Building a superpotential for a Gaussian shell in two dimensions, one function at a time

In the continuum in two dimensions, H = −∇² + V(r) (ħ = 1, mass ½), with V(r) = −40e^(−(r − 2)²). Bound the lowest level E with m = 0 and with |m| = 1 by factorizing H. Errors are relative to the binding energy.

Bounds are rounded outwards (lower ones down, upper ones up). Errors come from the printed numbers, unless stated otherwise.

For m = 0 and any φ(r), let A = d/dr − 1/(2r) + φ. On reduced radial functions H = A†A + L, where L = V + φ′ + φ/r − φ², so E ≥ inf L (Barta), as A†A ≥ 0. If the solution of Au = 0 has a finite norm and energy, it gives the upper bound ⟨L⟩. Maximizing inf L is a convex problem. Of 27 candidate terms, each step adds the one that does best and can be rounded and proved in interval arithmetic, with near ties going to the shorter formula. A few of the others, picked by rank, are compared with it, using unrounded and uncertified optima. The tables give each step's bounds, L at a few radii, and the time to round and prove the lower bound. Errors are measured from the middle of the node count's interval.

1. Alone, r e^(−r²) leaves an error of 14%. Using r e^(−2r) instead would make it 1.2 times as large, and using r/√(25 + r²) instead would make it 1.2 times as large. With φ = −11r e^(−r²), L = −40e^(−(r − 2)²) − 22e^(−r²) + 22r²e^(−r²) − 121r²e^(−2r²) ≥ −39, tightest at r ≈ 2.0.
2. Adding r/√(25 + r²) removes 12% of the error. That gain would be 93% as large with r/(25 + r²), 67% with 1/√r and under 1% with 1/r. With φ = −12r e^(−r²) + 3r/√(25 + r²), L = 6/√(25 + r²) − 9r²/(25 + r²) − 3r²/(25 + r²)^(3/2) − 40e^(−(r − 2)²) − 24e^(−r²) + 24r²e^(−r²) + 72r²e^(−r²)/√(25 + r²) − 144r²e^(−2r²) ≥ −38.4, tightest at r ≈ 2.1. Here u = √r exp(−3√(25 + r²) − 6e^(−r²)).
3. Adding r e^(−0.25r²) removes 33% of the error. That gain would be 83% as large with r e^(−r), under 1% with 1/√r and under 1% with a constant. With φ = −9r e^(−r²) + 6r/√(25 + r²) − 2.6r e^(−0.25r²), φ′ = (18r² − 9)e^(−r²) + 150/(25 + r²)^(3/2) + 1.3(r² − 2)e^(−0.25r²) and L ≥ −37, tightest at r ≈ 2.0.
4. Adding r e^(−0.5r) removes 91% of the error. That gain would be 97% as large with r/√(4 + r²). With φ = −6.6r e^(−r²) − 5.8r/√(25 + r²) − 15.39r e^(−0.25r²) + 18.95r e^(−0.5r), φ′ = 6.6(2r² − 1)e^(−r²) − 145/(25 + r²)^(3/2) + 7.695(r² − 2)e^(−0.25r²) + 9.475(2 − r)e^(−0.5r) and L ≥ −34.37, tightest at r ≈ 1.1, 2.0 and 3.4.
5. Adding r/(1 + r²) removes 94% of the error. That gain would be 95% as large with r/√(1 + r²). With φ = 3.2r e^(−r²) − 4.7r/√(25 + r²) − 11.74r e^(−0.25r²) + 26.32r e^(−0.5r) − 22.1035r/(1 + r²), φ′ = 3.2(1 − 2r²)e^(−r²) − 117.5/(25 + r²)^(3/2) + 5.87(r² − 2)e^(−0.25r²) + 13.16(2 − r)e^(−0.5r) + 22.1035(1 + r)(r − 1)/(1 + r²)² and L ≥ −34.135, tightest at r ≈ 1.6, 2.1 and 3.0.

A validated node count gives −34.1199 < E < −34.1198.
step | lower | error | upper | error | L(1) | L(1.7) | L(2) | L(2.3) | L(3) | time
1 | −39 | 14% | u ∉ L² | – | −31.1 | −35.3 | −39.0 | −36.1 | −14.7 | 30 ms
2 | −38.4 | 13% | −32.0 | 6.2% | −28.2 | −33.0 | −38.1 | −36.3 | −16.2 | 60 ms
3 | −37 | 8.4% | −32.6 | 4.5% | −32.7 | −34.3 | −36.9 | −34.4 | −17.3 | 90 ms
4 | −34.37 | 0.73% | u ∉ L² | – | −34.15 | −34.12 | −34.36 | −33.94 | −33.61 | 0.2 s
5 | −34.135 | 0.044% | u ∉ L² | – | −33.149 | −34.128 | −34.129 | −34.125 | −34.135 | 0.4 s

Refitting without one term multiplies the final unrounded error by 4.1 (r e^(−r²)), 1.8 (r/√(25 + r²)), 8.0 (r e^(−0.25r²)), 78 (r e^(−0.5r)) and 17 (r/(1 + r²)). At step 5 the dual optimum (uncertified), the lowest-energy distribution that these terms can't rule out, puts probabilities 0.32, 0.65 and 0.03 at r ≈ 1.60, 2.15 and 2.99. Its ⟨r⟩ ≈ 2.00 and ⟨V⟩ ≈ −36.8 compare with the true 2.00 and −36.8.

For |m| = 1, L = V + φ′ + 3φ/r − φ².

1. Alone, r/√(25 + r²) leaves an error of 16%. Using r/(25 + r²) instead would make it about the same, and using r e^(−0.04r²) instead would make it about the same. With φ = 3r/√(25 + r²), L = 12/√(25 + r²) − 9r²/(25 + r²) − 3r²/(25 + r²)^(3/2) − 40e^(−(r − 2)²) ≥ −39.2, tightest at r ≈ 2.0. Here u = r^(3/2) exp(−3√(25 + r²)).
2. Adding r e^(−r) removes 28% of the error. That gain would be 99% as large with r e^(−0.25r²). With φ = 6r/√(25 + r²) − 6r e^(−r), L = 24/√(25 + r²) − 36r²/(25 + r²) − 6r²/(25 + r²)^(3/2) − 24e^(−r) + 6r e^(−r) + 72r²e^(−r)/√(25 + r²) − 36r²e^(−2r) − 40e^(−(r − 2)²) ≥ −37.7, tightest at r ≈ 2.0. Here u = r^(3/2) exp(−6√(25 + r²) − 6e^(−r) − 6r e^(−r)).
3. Adding r/√(0.25 + r²) removes 83% of the error. That gain would be 72% as large with e^(−0.2r). With φ = −49.9r/√(25 + r²) − 86.5r e^(−r) + 44.03r/√(0.25 + r²), φ′ = −1247.5/(25 + r²)^(3/2) + 86.5(r − 1)e^(−r) + 88.06/(1 + 4r²)^(3/2) and L ≥ −34.49, tightest at r ≈ 2.1 and 820.

A validated node count gives −33.851 < E < −33.850.
step | lower | error | upper | error | L(1) | L(1.7) | L(2) | L(2.3) | L(3) | time
1 | −39.2 | 16% | −26.7 | 21% | −12.7 | −35.3 | −39.1 | −36.0 | −15.2 | 20 ms
2 | −37.7 | 11% | −31.3 | 7.5% | −17.7 | −34.7 | −37.7 | −34.7 | −16.0 | 60 ms
3 | −34.49 | 1.9% | u ∉ L² | – | −27.88 | −33.67 | −34.46 | −33.97 | −30.57 | 0.3 s

These factorizations alone put the excitation energy below 2.9.